Ground state of a quantum tree with seven Dirichlet ends

The wires are AB, BC, BD, CE, EF, EG, EH, FI, HJ, HK, JL, KM, MN, CO, FO, IO, IO, JO, KO, MO of length 1. On each, the Hamiltonian is −d²/dx². At an end marked O, ψ = 0. At the vertices A to N, ψ is continuous and its outgoing slopes add up to zero. Bound the lowest level λ₁.

Bounds are rounded outwards (lower ones down, upper ones up), and the tabulated energies are rounded up. Gaps come from the printed bounds.

The total length is 20, and cutting AB, BC, BD, EG, JL or MN would isolate a part from O, so rearrangement onto an interval with one free end gives λ₁ ≥ π²/1600 ≥ 0.00616.

The torsion function w solves −w″ = 1. Its vertex values, named after the vertices, obey Σ(own − neighbour's)/ℓ = Σℓ/2, summed over a vertex's wires, of lengths ℓ:

2A − 2B = 1
−2A + 6B − 2C − 2D = 3
−2B + 6C − 2E = 3
−2B + 2D = 1
−C + 4E − F − G − H = 2
−2E + 6F − 2I = 3
−2E + 2G = 1
−2E + 6H − 2J − 2K = 3
−2F + 6I = 3
−2H + 6J − 2L = 3
−2H + 6K − 2M = 3
−2J + 2L = 1
−2K + 6M − 2N = 3
−2M + 2N = 1

So (A, B, C, D, E, F, G, H, I, J, K, L, M, N) = (3932, 3655, 2270, 3932, 2324, 1287, 2601, 2030, 706, 1569, 1366, 1846, 1237, 1514)/554.

wire | ℓ | w, with x from the first end | maximum | ∫w | ∫w²
AB | 1 | 1966/277 − x²/2 | 7.0975 at A | 6.931 | 48.06
BC | 1 | 3655/554 − 2x − x²/2 | 6.597 at B | 5.431 | 30.02
BD | 1 | 3655/554 + x − x²/2 | 7.0975 at D | 6.931 | 48.06
CE | 1 | 1135/277 + 331x/554 − x²/2 | 4.276 at x = 331/554 | 4.230 | 17.89
EF | 1 | 1162/277 − 380x/277 − x²/2 | 4.195 at E | 3.342 | 11.46
EG | 1 | 1162/277 + x − x²/2 | 4.695 at G | 4.528 | 20.53
EH | 1 | 1162/277 − 17x/554 − x²/2 | 4.195 at E | 4.013 | 16.13
FI | 1 | 1287/554 − 152x/277 − x²/2 | 2.323 at F | 1.882 | 3.64
HJ | 1 | 1015/277 − 92x/277 − x²/2 | 3.664 at H | 3.332 | 11.16
HK | 1 | 1015/277 − 387x/554 − x²/2 | 3.664 at H | 3.148 | 10.03
JL | 1 | 1569/554 + x − x²/2 | 3.332 at L | 3.165 | 10.04
KM | 1 | 683/277 + 74x/277 − x²/2 | 2.501 at x = 74/277 | 2.433 | 5.92
MN | 1 | 1237/554 + x − x²/2 | 2.733 at N | 2.566 | 6.61
CO | 1 | 1135/277 − 1993x/554 − x²/2 | 4.097 at C | 2.132 | 5.95
FO | 1 | 1287/554 − 505x/277 − x²/2 | 2.323 at F | 1.245 | 2.00
IO | 1 | 353/277 − 429x/554 − x²/2 | 1.274 at I | 0.721 | 0.66
IO | 1 | 353/277 − 429x/554 − x²/2 | 1.274 at I | 0.721 | 0.66
JO | 1 | 1569/554 − 646x/277 − x²/2 | 2.832 at J | 1.499 | 2.92
KO | 1 | 683/277 − 1089x/554 − x²/2 | 2.466 at K | 1.316 | 2.24
MO | 1 | 1237/554 − 480x/277 − x²/2 | 2.233 at M | 1.200 | 1.86

For a positive function, the least value of −w″/w is a lower bound (Barta), so λ₁ ≥ 1/max w ≥ 0.1408. As a trial state, w gives λ₁ ≤ ∫w/∫w² ≈ 60.77/255.8, at most 0.2376.

Grounding one more vertex (ψ = 0 there) gives a lowest level of at most λ₂. The new torsion function peaks at 3.883 for A, 3.484 for B, 3 for C, 3.883 for D, 5 for E, 6.524 for F, 6.211 for G, 106/17 for H, 6.972 for I, 6.785 for J, 6.812 for K, 6.952 for L, 6.994 for M and 7.049 for N. With C grounded it has A = 3, B = 5/2, D = 3, E = 826/361, F = 1161/722, G = 2013/722, H = 995/361, I = 374/361, J = 1717/722, K = 759/361, L = 1039/361, M = 1481/722, N = 921/361 and peaks at A and at D, so Barta gives λ₂ ≥ 0.333.

With more digits, the energy of w is 60.765/255.82 ≈ 0.23753, and its variance is 20/255.82 − 0.23753² ≈ 0.021759. Temple's bound is 0.23753 − 0.021759/(0.333 − 0.23753), so λ₁ ≥ 0.0096, no better than Barta's 0.1408. Each further step solves −v″ = w and replaces w by v. The table gives its energy and variance, and Temple's bound both with λ₂ ≥ 0.333 and with λ₂ ≥ 0.434, which an exact count of levels proves.

step | upper | variance | lower, with 0.333 | with 0.434 | smaller gap/upper | time so far
1 | 0.23754 | 0.021759 | 0.0096 | 0.1267 | 47% | <1 ms
2 | 0.20535 | 0.00201 | 0.1896 | 0.1965 | 4.3% | 3 ms
3 | 0.1988 | 0.000411 | 0.1957 | 0.1970 | 0.91% | 8 ms
4 | 0.197412 | 8.5×10⁻⁵ | 0.19678 | 0.19705 | 0.18% | 10 ms

With the bound on λ₂ at 2.20 times the last energy, this converges slowly. On a wire of length ℓ, a solution of energy k² is fixed by its end values, which allows an exact count. The number of levels below k² is Σ⌊kℓ/π⌋ plus the number of negative Gaussian pivots of the vertex matrix with diagonal Σ cot kℓ and off-diagonals −1/sin kℓ.

Here every kℓ is below π, so only the pivots count.

k | pivots, A to N | count
0.4439 | 2.10, 3.73, 4.85, 0.214, 5.02, 5.23, 0.801, 2.89, 4.43, 4.20, 3.14, 0.377, 2.59, 0.011 | 0
0.444 | 2.10, 3.73, 4.85, 0.214, 5.02, 5.23, 0.799, 2.88, 4.42, 4.19, 3.11, 0.360, 2.40, −0.152 | 1

The count alone gives 0.197047 ≤ λ₁ ≤ 0.197136. The iteration's best lower bound is sharper, so in all 0.19705 ≤ λ₁ ≤ 0.197136.